Frustrating spins 1/2 on a ring of 3 diamonds

All 9 sites have spin s = 1/2. H = Σ J Sᵢ·Sⱼ over 15 bonds:
J = 4 on 1–2, 3–4, 5–7, 6–7, 7–8, 7–9
J = 3 on 1–3, 1–8, 1–9, 2–4, 4–5, 4–6
J = x on 2–3, 5–6, 8–9
As x rises from 0, bound the first point x* at which the ground state's total spin changes.

Bounds are rounded outwards (lower ones down, upper ones up), and the intercepts and slopes of the states' lines are rounded up. Percentages come from the printed bounds.

Write H = A + xB. For x ≤ 0, Lieb–Mattis applies to the sublattices {1,4,7} and {2,3,5,6,8,9}, of spins 3×1/2 = 3/2 and 6×1/2 = 3, so S = 3/2. Let E be the lowest energy with S = 3/2, and F that of the other 4 sectors. Certified diagonalization (<0.1 s) gives, at x = 0:
S | multiplets | energy ≥ | slope ⟨B⟩ ≤
1/2 | 42 | −12.498 | 0.613
3/2 | 48 | −15.440 | 0.744
5/2 | 27 | −9.224 | 0.750
7/2 | 8 | −0.335 | 0.751
9/2 | 1 | 10.499 | 0.751

Split B into solvable pieces:
  S₂·S₃ ≥ −(1/2)×(1/2 + 1) = −0.75
  S₅·S₆ ≥ −(1/2)×(1/2 + 1) = −0.75; likewise S₈·S₉
So B ≥ −0.75 − 2×0.75 = −2.25. By Weyl, F ≥ −12.498 − 2.25x while E's state at x = 0 gives E ≤ −15.439 + 0.744x, so x* ≥ 2.941/2.994 ≥ 0.982.

E and F are concave, so they lie above their chords and below their states' lines ⟨A⟩ + x⟨B⟩. The spin holds while one of E's lines is under F's chords, and has changed once one of F's lines is under E's chords. A coarse scan first finds the spin changed at x = 4.5, so start there.
x = 4.5: E ≥ −12.123 with line −15.376 + 0.724x, and F ≥ −13.463 (S = 1/2) with line −11.202 − 0.502x.
  −15.439 + 0.744x minus F's chord is −2.941 at 0 and 1.372 at 4.5, so x* ≥ 4.5×2.941/4.313 ≥ 3.06.
  −11.202 − 0.502x minus E's chord is 4.238 at 0 and −1.338 at 4.5, so x* ≤ 4.5×4.238/5.576 ≤ 3.43.
x = 3.2: E ≥ −13.071 with line −15.42 + 0.735x, and F ≥ −12.969 (S = 1/2) with line −11.964 − 0.313x.
  [0, 3.2] is safe: at worst, at 3.2, −13.068 < −12.969.
  −15.42 + 0.735x minus F's chord is −0.099 at 3.2 and 1.3505 at 4.5, so x* ≥ 3.2 + 1.3×0.099/1.4495 ≥ 3.288.
  −11.964 − 0.313x minus E's chord is 0.1054 at 3.2 and −1.2495 at 4.5, so x* ≤ 3.2 + 1.3×0.1054/1.3549 ≤ 3.302.
x = 3.31: E ≥ −12.9902 with line −15.4183 + 0.7337x, and F ≥ −13.0038 (S = 1/2) with line −11.9449 − 0.3198x.
  −15.4183 + 0.7337x minus F's chord is −0.10146 at 3.2 and 0.014047 at 3.31, so x* ≥ 3.2 + 0.11×0.10146/0.115507 ≥ 3.2966.
  −11.9449 − 0.3198x minus E's chord is 0.10274 at 3.2 and −0.013238 at 3.31, so x* ≤ 3.2 + 0.11×0.10274/0.115978 ≤ 3.2975.

So 3.2966 ≤ x* ≤ 3.2975. The width is 0.027% of the lower end, and Weyl's bound reached 30% of that end. To first order in x, S = 1/2 would cross at (−12.498 + 15.44)/(0.744 − 0.613) ≈ 22.5. Classical spins start to cant near 3.45. Further diagonalization finds a ground state with S = 1/2 at x = 3.31, 4.5, 6, 9, 15 and 30.